A sum of squares for the XY model on a tree of six sites

Each site has a spin ½ with Pauli matrices X, Y, Z, and a string is a product of these. Enclose the lowest eigenvalue E₀ of
  (a) H = 2X₁X₂ + 2X₂X₃ + 2X₂X₄ + 2X₄X₅ + 2X₄X₆ + Y₁Y₂ + Y₂Y₃ + Y₂Y₄ + Y₄Y₅ + Y₄Y₆
  (b) H = −2X₁X₂ − 2X₂X₃ − X₂X₄ − 2X₄X₅ − 2X₄X₆ − Y₁Y₂ − Y₂Y₃ − Y₂Y₄ − Y₄Y₅ − Y₄Y₆

Bounds are rounded outwards (lower ones down, upper ones up). Unless stated otherwise, percentages come from the rounded numbers as printed.

(a) Giving each term its own lowest eigenvalue, E₀ ≥ −15. The aim is to write the energy as a constant plus squares A†A, whose means cannot be negative. H is unchanged by the site permutations (1 5 3 6)(2 4) and (1 3). Average the ground state over the group that these generate, and write ≃ between operators that then have equal means. Then H ≃ 8X₁X₂ + 2X₂X₄ + 4Y₁Y₂ + Y₂Y₄. In A†A, two strings with real coefficients leave a cross term only if they commute, and a relative factor i reverses that. Take
  A₁ = 6 + Z₂Z₄ − 2Y₂Y₅ − 6X₂X₆
    A₁² = 77 + 12Z₂Z₄ − 24Y₂Y₅ − 72X₂X₆ ≃ 77 + 12Z₂Z₄ − 24Y₁Y₄ − 72X₁X₄
  A₂ = 8X₁ + 10X₂ + 2X₄ + 4iZ₂Y₃ + iZ₂Y₄
    A₂†A₂ = 185 + 160X₁X₂ + 32X₁X₄ + 40X₂X₄ + 80Y₂Y₃ + 20Y₂Y₄ − 4Z₂Z₄ + 8Y₃Y₄ ≃ 185 + 160X₁X₂ + 32X₁X₄ + 40X₂X₄ + 80Y₁Y₂ + 20Y₂Y₄ − 4Z₂Z₄ + 8Y₁Y₄
Let W = A₁² + 3A₂†A₂, and compare it with the energy term by term:
operator | coefficient in W | in 60H
X₁X₂ | 3·160 = 480 | 480
X₂X₄ | 3·40 = 120 | 120
Y₁Y₂ | 3·80 = 240 | 240
Y₂Y₄ | 3·20 = 60 | 60
Z₂Z₄ | 12 + 3·(−4) = 0 | 0
Y₁Y₄ | −24 + 3·8 = 0 | 0
X₁X₄ | −72 + 3·32 = 24 | 0
1 | 77 + 3·185 = 632 | 0
So 60H ≃ W − 632 − 24X₁X₄. As ⟨W⟩ ≥ 0 and no string's mean exceeds 1 in size, E₀ ≥ (−632 − 24)/60 = −164/15 ≥ −10.9334.

For an upper bound, take these blocks side by side (unnormalized, with Z = 1 on ↑):
  3|↑↑↑⟩ − 4|↑↑↓⟩ + 5|↑↓↑⟩ − 4|↑↓↓⟩ − 4|↓↑↑⟩ + 5|↓↑↓⟩ − 4|↓↓↑⟩ + 3|↓↓↓⟩ on sites 1, 2 and 3, with ⟨X₂⟩ = 31/33, ⟨Y₂⟩ = 0, ⟨X₁X₂⟩ = ⟨X₂X₃⟩ = −32/33, ⟨Y₁Y₂⟩ = ⟨Y₂Y₃⟩ = −8/33
  3|↑↑↑⟩ + 4|↑↑↓⟩ + 4|↑↓↑⟩ + 5|↑↓↓⟩ − 5|↓↑↑⟩ − 4|↓↑↓⟩ − 4|↓↓↑⟩ − 3|↓↓↓⟩ on sites 4, 5 and 6, with ⟨X₄⟩ = −31/33, ⟨Y₄⟩ = 0, ⟨X₄X₅⟩ = ⟨X₄X₆⟩ = −32/33, ⟨Y₄Y₅⟩ = ⟨Y₄Y₆⟩ = −8/33
A term's mean is the product of its parts' means in the blocks. This gives ⟨H⟩ = 2·(−32/33) + 2·(−32/33) + 2·(31/33)·(−31/33) + 2·(−32/33) + 2·(−32/33) − 8/33 − 8/33 − 8/33 − 8/33 ≤ −10.4921.

Hence −10.9334 ≤ E₀ ≤ −10.4921, a gap of 4.2% of the trial energy's depth below the spectrum's mean (at 0). Numerically (uncertified) E₀ ≈ −10.5949, so the lower bound has 77% of the slack. Of the unrounded lower bound's slack in the ground state, in shares rounded to add up, the squares in turn hold 49%, 38%, and the leftover terms 13%.

(b) Term by term, E₀ ≥ −14. Average as before. Then H ≃ −8X₁X₂ − X₂X₄ − 4Y₁Y₂ − Y₂Y₄. Take
  A₁ = 7 − 7X₁X₂ + 7X₂X₃ − 2Y₁Y₂ + 2Y₂Y₃ + 7Z₂Z₃ + Z₂Z₄ − 2X₂X₅ − 2Y₂Y₅ − 4X₂X₆ − Y₂Y₆
    A₁² = 230 − 98X₁X₂ + 70X₂X₃ − 28Y₁Y₂ − 70Y₂Y₃ + 70Z₂Z₃ + 14Z₂Z₄ − 28X₂X₅ − 28Y₂Y₅ − 56X₂X₆ − 14Y₂Y₆ − 98X₁X₃ − 28Z₁Z₂ + 28X₁X₅ + 56X₁X₆ − 28X₃X₅ − 56X₃X₆ − 8Y₁Y₃ + 8Y₁Y₅ + 4Y₁Y₆ − 8Y₃Y₅ − 4Y₃Y₆ + 14Z₃Z₄ − 8Z₂Z₅ + 16X₅X₆ + 4Y₅Y₆ − 8Z₂Z₆ ≃ 230 − 28X₁X₂ − 98Y₁Y₂ + 42Z₁Z₂ + 14Z₂Z₄ − 84X₁X₄ − 42Y₁Y₄ − 82X₁X₃ − 4Y₁Y₃ − 2Z₁Z₄
  A₂ = 3Y₁ − 9Y₂ + Y₄ − iX₁Z₂ − 6iZ₂X₃ − iZ₂X₄
    A₂†A₂ = 129 − 54Y₁Y₂ + 6Y₁Y₄ − 6Z₁Z₂ − 18Y₂Y₄ − 18X₁X₂ − 108X₂X₃ − 18X₂X₄ − 2Z₂Z₄ + 12X₁X₃ + 2X₁X₄ + 12X₃X₄ ≃ 129 − 54Y₁Y₂ + 6Y₁Y₄ − 6Z₁Z₂ − 18Y₂Y₄ − 126X₁X₂ − 18X₂X₄ − 2Z₂Z₄ + 12X₁X₃ + 14X₁X₄
Let W = A₁² + 7A₂†A₂:
operator | in W | in 120H
X₁X₂ | −28 + 7·(−126) = −910 | −960
X₂X₄ | 7·(−18) = −126 | −120
Y₁Y₂ | −98 + 7·(−54) = −476 | −480
Y₂Y₄ | 7·(−18) = −126 | −120
Z₁Z₂ | 42 + 7·(−6) = 0 | 0
Z₂Z₄ | 14 + 7·(−2) = 0 | 0
X₁X₄ | −84 + 7·14 = 14 | 0
Y₁Y₄ | −42 + 7·6 = 0 | 0
X₁X₃ | −82 + 7·12 = 2 | 0
Y₁Y₃ | −4 | 0
Z₁Z₄ | −2 | 0
1 | 230 + 7·129 = 1133 | 0
So 120H ≃ W − 1133 − 50X₁X₂ + 6X₂X₄ − 4Y₁Y₂ + 6Y₂Y₄ − 14X₁X₄ − 2X₁X₃ + 4Y₁Y₃ + 2Z₁Z₄. Thus E₀ ≥ (−1133 − 50 − 6 − 4 − 6 − 14 − 2 − 4 − 2)/120 = −10.175.

For an upper bound, take these blocks side by side:
  2|↑↑↑⟩ + 3|↑↑↓⟩ + 4|↑↓↑⟩ + 3|↑↓↓⟩ + 3|↓↑↑⟩ + 4|↓↑↓⟩ + 3|↓↓↑⟩ + 2|↓↓↓⟩ on sites 1, 2 and 3, with ⟨X₂⟩ = 17/19, ⟨Y₂⟩ = 0, ⟨X₁X₂⟩ = ⟨X₂X₃⟩ = 18/19, ⟨Y₁Y₂⟩ = ⟨Y₂Y₃⟩ = 6/19
  2|↑↑↑⟩ + 3|↑↑↓⟩ + 3|↑↓↑⟩ + 4|↑↓↓⟩ + 4|↓↑↑⟩ + 3|↓↑↓⟩ + 3|↓↓↑⟩ + 2|↓↓↓⟩ on sites 4, 5 and 6, with ⟨X₄⟩ = 17/19, ⟨Y₄⟩ = 0, ⟨X₄X₅⟩ = ⟨X₄X₆⟩ = 18/19, ⟨Y₄Y₅⟩ = ⟨Y₄Y₆⟩ = 6/19
This gives ⟨H⟩ = −2·(18/19) − 2·(18/19) − (17/19)·(17/19) − 2·(18/19) − 2·(18/19) − 6/19 − 6/19 − 6/19 − 6/19 = −3481/361 ≤ −9.6426.

Hence −10.175 ≤ E₀ ≤ −9.6426, a gap of 5.5% of the trial energy's depth below the spectrum's mean (at 0). Numerically E₀ ≈ −9.7653, so the lower bound has 77% of the slack. The squares hold 17%, 15%, and the leftover terms 68%.